A triangle in the magnetic field B = 2.5

The vertices are (0, 0), (6, 1) and (1, 3). Bound the lowest eigenvalue λ₁ of the continuum (−i∇ − A)², with curl A = B and hard walls.

Bounds, including that on |A|, are rounded outwards (lower ones down, upper ones up). Percentages come from the printed bounds.

The flux is 2.5×8.5/2π = 3.38 quanta. Take A = B(−0.8y + 1.2, 0.2x − 0.1).

corner | A/B | squared
(0, 0) | (1.2, −0.1) | 1.45
(6, 1) | (0.4, 1.1) | 1.37
(1, 3) | (−1.2, 0.1) | 1.45

So |A| ≤ 1.21B, and by the triangle inequality no √λₙ moves faster than 1.21 per unit of B. If the bound so carried for level n exceeds Ritz value n − 1, Lehmann–Goerisch restores tight lower bounds below n. Each step thus spends at least one level. At B = 0, where Lehmann–Goerisch starts the chain from Liu's bound on a higher level, 3.0699 ≤ λ₁ ≤ 3.0700. Each row carries one bound to the next field, checks it against the Ritz value below it, and encloses λ₁ there.

at the old B | new B | carried bound | Ritz | λ₁
λ₂₉ ≥ 54.65 | 0.06 | (√54.65 − 0.0726)² ≥ 53.58 | λ₂₈ ≤ 52.42 | 3.070 to 3.071
λ₂₈ ≥ 51.91 | 0.08 | (√51.91 − 0.0242)² ≥ 51.56 | λ₂₇ ≤ 50.24 | 3.070 to 3.071
λ₂₅ ≥ 48.66 | 0.16 | (√48.66 − 0.0968)² ≥ 47.31 | λ₂₄ ≤ 46.04 | 3.072 to 3.073
λ₂₄ ≥ 45.61 | 0.22 | (√45.61 − 0.0726)² ≥ 44.63 | λ₂₃ ≤ 43.47 | 3.074 to 3.075
λ₂₃ ≥ 43.06 | 0.26 | (√43.06 − 0.0484)² ≥ 42.42 | λ₂₂ ≤ 41.83 | 3.076 to 3.077
λ₂₂ ≥ 41.43 | 0.3 | (√41.43 − 0.0484)² ≥ 40.80 | λ₂₁ ≤ 40.20 | 3.079 to 3.080
λ₂₀ ≥ 39.61 | 0.4 | (√39.61 − 0.121)² ≥ 38.10 | λ₁₉ ≤ 37.46 | 3.086 to 3.087
λ₁₉ ≥ 37.23 | 0.5 | (√37.23 − 0.121)² ≥ 35.76 | λ₁₈ ≤ 35.32 | 3.095 to 3.096
λ₁₈ ≥ 35.05 | 0.54 | (√35.05 − 0.0484)² ≥ 34.47 | λ₁₇ ≤ 34.28 | 3.099 to 3.100
λ₁₇ ≥ 33.99 | 0.64 | (√33.99 − 0.121)² ≥ 32.59 | λ₁₆ ≤ 32.23 | 3.111 to 3.112
λ₁₆ ≥ 32.07 | 0.8 | (√32.07 − 0.1936)² ≥ 29.91 | λ₁₅ ≤ 29.76 | 3.135 to 3.136
λ₁₅ ≥ 29.46 | 0.88 | (√29.46 − 0.0968)² ≥ 28.41 | λ₁₄ ≤ 28.18 | 3.149 to 3.150
λ₁₄ ≥ 28.04 | 0.92 | (√28.04 − 0.0484)² ≥ 27.52 | λ₁₃ ≤ 27.27 | 3.156 to 3.157
λ₁₃ ≥ 27.21 | 1.06 | (√27.21 − 0.1694)² ≥ 25.47 | λ₁₂ ≤ 25.14 | 3.184 to 3.185
λ₁₂ ≥ 25.08 | 1.24 | (√25.08 − 0.2178)² ≥ 22.94 | λ₁₁ ≤ 22.76 | 3.226 to 3.227
λ₁₁ ≥ 22.69 | 1.28 | (√22.69 − 0.0484)² ≥ 22.23 | λ₁₀ ≤ 21.98 | 3.236 to 3.237
λ₁₀ ≥ 21.93 | 1.48 | (√21.93 − 0.242)² ≥ 19.72 | λ₉ ≤ 19.47 | 3.292 to 3.293
λ₉ ≥ 19.44 | 1.68 | (√19.44 − 0.242)² ≥ 17.36 | λ₈ ≤ 17.14 | 3.355 to 3.356
λ₈ ≥ 17.12 | 1.72 | (√17.12 − 0.0484)² ≥ 16.72 | λ₇ ≤ 16.58 | 3.369 to 3.370
λ₇ ≥ 16.55 | 2 | (√16.55 − 0.3388)² ≥ 13.90 | λ₆ ≤ 13.71 | 3.472 to 3.473
λ₆ ≥ 13.70 | 2.18 | (√13.70 − 0.2178)² ≥ 12.13 | λ₅ ≤ 12.03 | 3.546 to 3.547
λ₅ ≥ 12.01 | 2.38 | (√12.01 − 0.242)² ≥ 10.39 | λ₄ ≤ 10.24 | 3.635 to 3.636
λ₄ ≥ 10.22 | 2.5 | (√10.22 − 0.1452)² ≥ 9.312 | λ₃ ≤ 7.868 | 3.69165 to 3.69166

After 23 steps with 676 quintic functions (8.6 s), 3.69165 ≤ λ₁ ≤ 3.69166, a width of 0.0016% of the magnetic shift, which is about 3.69166 − 3.0699 = 0.62176. Also 5.624 ≤ λ₂ ≤ 5.625 and 7.867 ≤ λ₃ ≤ 7.868. The Landau bound λ₁ ≥ B reaches 68% of λ₁, and the diamagnetic bound, which is the field-free 3.0699, reaches 83%. Uncertified, the field-free state has the position covariance C ≈ [0.344, −0.002; −0.002, 0.165], so its shift B² det C/tr C ≈ 0.697 in the best linear gauge is 1.12 times the true one.